The one-dimensional soft-Coulomb model of [Li–He]²⁺

Three electrons on a continuous line repel by w(r) = 1/√(r² + 0.5625), in atomic units. Fixed nuclei of charges 3 and 2 at x = −0.75 and 0.75 attract each with v(x) = −3/√((x + 0.75)² + 0.5625) − 2/√((x − 0.75)² + 0.5625). E is the lowest doublet, and E′ the lowest quartet. Nuclear repulsion is not included.

Bounds, including those on v, orbital energies and Onsager's cost, are rounded outwards (lower ones down, upper ones up). Gaps and the percentage recovered come from the printed numbers.

Cutting the line at ±9 with Neumann conditions can only lower E, and v ≥ −0.567 outside. With one, two or three electrons out there, their repulsion dropped and the rest bounded as below, the energy is at least −7.940 − 0.567 = −8.507, −4.447 − 2 × 0.567 = −5.581 or −3 × 0.567 = −1.701. So a lower bound for |x| < 9 holds on the whole line, up to −8.507.

At the nuclei, v(−0.75) = −4 − 2/√2.8125 = −5.193 and v(0.75) = −3/√2.8125 − 8/3 = −4.456. Inside the cuts, orbitals 1 to 8 have energies of at least −4.447, −3.322, −2.248, −1.581, −1.154, −0.876, −0.700, −0.583. Dropping w gives E ≥ −2 × 4.447 − 3.322 = −12.216.

Onsager: w is positive definite, so the three electrons with countercharges 1.5 and 1.1 at −0.75 and 0.75 have energy ≥ 0, self-terms included. In place of their repulsion, v becomes −1.5/√((x + 0.75)² + 0.5625) − 0.9/√((x − 0.75)² + 0.5625), at a cost of ½(3 + 1.5² + 1.1²)w(0) + 1.65w(1.5) ≤ 5.291. The new levels inside the cuts give E ≥ −2 × 2.023 − 1.266 − 5.291 = −10.603, recovering 69% of w's effect (about 2.34).

A preliminary trial state gives E ≤ −9.87. Bazley's inequality w ≥ P[P(w + c)⁻¹P]⁻¹P − c holds for any projection P and shift c > 0. If P keeps the orbital products with energy under the cutoff −9.87 + 3c, all others stay at or above −9.87, and a finite matrix gives the bound. Projected singly, the pairs in the orbitals (1,1,2), even or odd under exchange, would trade means for harmonic means:
pair | number | ⟨w⟩ | 1/⟨1/(w + 0.1)⟩ − 0.1
(1,1) even | 1 | 0.985 | 0.902
(1,2) odd | 1.5 | 0.805 − 0.160 ≈ 0.645 | 0.589
(1,2) even | 0.5 | 0.805 + 0.160 ≈ 0.965 | 0.870
First order is about −12.216 + 0.985 + 1.5 × 0.645 + 0.5 × 0.965 ≈ −9.781. The cutoff −9.57 keeps nine doublets and gives −9.919. The best trial state's main configurations in the first eight orbitals have these uncertified weights.
orbitals | energy | in that matrix's lowest state | in the best trial state (hard-wall orbitals)
(1,1,2) | −2 × 4.447 − 3.322 = −12.216 | 0.9589 | 0.9479
(1,2,3) | −4.447 − 3.322 − 2.248 = −10.017 | 0.0184 | 0.0230
(1,1,4) | −2 × 4.447 − 1.581 = −10.475 | 0.0165 | 0.0207
(1,1,3) | −2 × 4.447 − 2.248 = −11.142 | 0.0052 | 0.0052
(1,1,6) | −2 × 4.447 − 0.876 = −9.770 | 0.0006 | 0.0009
(1,2,5) | −4.447 − 3.322 − 1.154 = −8.923 | left out | 0.0004
(1,1,8) | −2 × 4.447 − 0.583 = −9.477 | left out | 0.0003
all others | – | 0.0004 | 0.0016

Rayleigh–Ritz with walls at ±9 gives upper bounds, and gaps are relative to w's effect, 2.34.
c | cutoff | Neumann states | lower | upper | gap | time
0.1 | −9.57 | 9 | −9.919 | −9.867 | 2.2% | 40 ms
0.5 | −8.37 | 24 | −9.897 | −9.870 | 1.2% | 40 ms
1 | −6.87 | 69 | −9.8819 | −9.8735 | 0.36% | 40 ms
2 | −3.87 | 349 | −9.8769 | −9.8750 | 0.081% | 0.12 s
3 | −0.87 | 1047 | −9.87592 | −9.87536 | 0.024% | 0.68 s
At the fixed cutoff −3.87, c = 0.1 gives −9.8812, c = 1 gives −9.8779, c = 2 gives −9.8769 and c = 2.2 gives only the omitted states' −3.87 − 3 × 2.2 = −10.47. Altogether −9.87592 ≤ E ≤ −9.87536.

The same method encloses the other state.
state | bound without w (inside the cuts) | main orbitals and weight | lower | upper | minus E
lowest quartet | −10.017 | (1,2,3), 93% | −8.32116 | −8.32064 | [1.55420, 1.55528]

Moving the two nuclei gives:
distance | nuclear repulsion | that plus E | E′ − E
0.5 | 6w(0.5) = 6.6564 | [−4.3995, −4.3966] | [2.20768, 2.21128]
1 | 6w(1) = 4.8000 | [−5.7092, −5.7068] | [1.89713, 1.90013]
1.5 | 6w(1.5) = 3.577709 | [−6.29822, −6.29765] | [1.55420, 1.55528]
2 | 6w(2) = 2.8090 | [−6.5110, −6.5095] | [1.2821, 1.2851]
3 | 6w(3) = 1.9403 | [−6.6431, −6.6404] | [1.03170, 1.03545]
The total falls at each step outwards.